Barta bounds for the even (0,3) level of charges 1 and 1 in a plane at R = 10

An electron in ℝ² has H = −½Δ − 1/r_A − 1/r_B in atomic units, with A and B fixed 10 apart. With ξ = (r_A+r_B)/10 and η = (r_B−r_A)/10, the even (0,3) state is f(ξ)g(η), where f has no node and g has 3 nodes. We enclose its energy E without any integral.

Bounds are rounded outwards (lower ones down, upper ones up). Gaps come from the printed bounds.

For E = −(1/50)p², 2r_Ar_B(H−E) acts on fg as the sum of
X = −(ξ²−1)∂² − ξ∂ + p²(ξ²−1) − 20ξ and Y = −(1−η²)∂² + η∂ + p²(1−η²).
X's lowest eigenvalue α and Y's fourth β grow with p and cancel at this level, so α + β ≥ 0 at some p proves E ≥ −(1/50)p². Barta's inequality, applied between the nodes, keeps them within the ranges of Xf/f and Yg/g for trial functions with the right numbers of nodes. These ratios have poles unless Xf and Yg vanish at the nodes.

From below, take p = 3.973, t = (ξ−1)/(ξ+1) in [0,1), and f = (ξ+1)^(2.017) e^(−3.973ξ)h(t). Then Xf/f has the term (7.946×2.517 − 20)ξ ≥ 0.000082, and the rest is −17.0356 − 3.0598t − [t(1−t)²h″ + (0.5 − 13.858t − 2.534t²)h′]/h. Put h = exp(∫v dt) with v = 0.221. That makes the rest
−17.1461 − 0.0460t + 0.6577t² − 0.0488t³,
whose turning and end values are −17.1461 at t = 0, −17.1469 at 0.04 and −16.5832 at 1. Adding the ξ term's 0.000082, α ≥ −17.147.
Put g = η(η+0.9277)(η−0.9277)exp(∫v dη) with v = ℓ + η(η+0.9277)(η−0.9277)(−0.4018 + 0.1116η²), where ℓ ≈ 1.8446η has the least degree that makes Yg vanish at −0.9277, 0 and 0.9277. Then Yg/g = 15.7847 − 15.7847η² − (1−η²)(2.1904 + 3.3043η² − 1.6230η⁴ + 0.7367η⁶ − 0.1111η⁸ + 0.0125η¹⁰) + η(2.1904η − 0.4978η³ + 0.1116η⁵) − (−3.5909 − 14.3620η² + 3.2725η⁴ − 0.6696η⁶), the last bracket coming from differentiating the factor η(η+0.9277)(η−0.9277). That is
17.1852 − 0.3462η² + 1.1569η⁴ − 1.5785η⁶ + 0.8479η⁸ − 0.1236η¹⁰ + 0.0125η¹²,
whose turning and end values are 17.1852 at η = 0, 17.1493 at ±0.53, 17.1539 at ±0.76, 17.1498 at ±0.93 and 17.1542 at ±1. So β ≥ 17.149, α + β ≥ 0.002, and E ≥ −(1/50)(3.973)² ≥ −0.31570. Here and below, coefficients are shown rounded, but each step and value uses the exact ones.

From above, take p = 3.967, and f = (ξ+1)^(2.0207) e^(−3.967ξ)h(t). Then Xf/f has the term (7.934×2.5207 − 20)ξ ≤ −0.0007662, and the rest is −17.0426 − 3.0729t − [t(1−t)²h″ + (0.5 − 13.8266t − 2.5414t²)h′]/h. Put h = exp(∫v dt) with v = 0.1878. That makes the rest
−17.1365 − 0.5115t + 0.5478t² − 0.0353t³,
whose turning and end values are −17.1365 at t = 0, −17.2597 at 0.49 and −17.1355 at 1. Adding the ξ term's −0.0007662, α ≤ −17.136.
Put g = η(η+0.9276)(η−0.9276)exp(∫v dη) with v = ℓ + η(η+0.9276)(η−0.9276)(−0.4099 + 0.1341η²), where ℓ ≈ 1.8394η has the least degree that makes Yg vanish at −0.9276, 0 and 0.9276. Then Yg/g = 15.7371 − 15.7371η² − (1−η²)(2.1921 + 3.2296η² − 1.6325η⁴ + 0.8639η⁶ − 0.1409η⁸ + 0.0180η¹⁰) + η(2.1921η − 0.5253η³ + 0.1341η⁵) − (−3.5889 − 14.4322η² + 3.4948η⁴ − 0.8046η⁶)
= 17.1338 − 0.1502η² + 0.8421η⁴ − 1.5577η⁶ + 1.0047η⁸ − 0.1589η¹⁰ + 0.0180η¹²,
whose turning and end values are 17.1338 at η = 0, 17.1254 at ±0.36, 17.1332 at ±0.66, 17.1187 at ±0.92 and 17.1319 at ±1. So β ≤ 17.134, α + β ≤ −0.002, and E ≤ −(1/50)(3.967)² ≤ −0.31474.

At p = 3.973, α's floor −17.147 becomes −20.10 without the coefficient 0.221. At p = 3.973, β's floor 17.149 becomes 9.87 with the node ±0.9277 at ±0.8777, −10.30 with the node ±0.9277 at ±0.9777, 16.70 without the coefficient −0.4018 and 17.106 without the coefficient 0.1116. Without (ξ+1)^(2.017), Xf/f would fall like −16.027ξ and give no bound.

Tuning p, the nodes and the polynomials in the two exponents, of the listed degrees in t and η, gives these bounds on E. It starts from a fit to the finite-difference results below. The slack is how far the floors lie under α and β at the true p.
degrees | lower | upper | gap/(−E) | slack under α, β | time
0, 2 | −0.395 | −0.295 | 32% | 3, 0.3 | 60 ms
0, 4 | −0.384 | −0.310 | 23% | 3, 0.02 | 70 ms
1, 6 | −0.31562 | −0.31486 | 0.24% | 0.001, 0.004 | 90 ms
1, 8 | −0.31552 | −0.31495 | 0.18% | 0.001, 0.0003 | 0.1 s
2, 10 | −0.3154730 | −0.3154637 | 0.0029% | 0.0002, 3×10⁻⁵ | 0.1 s
3, 14 | −0.31546583 | −0.31546567 | 5.1×10⁻⁵% | <10⁻⁶, <10⁻⁶ | 0.2 s

Finite differences, uncertified, give E ≈ −0.315466 and α = −β ≈ −17.15, with g vanishing at η ≈ ±0.928.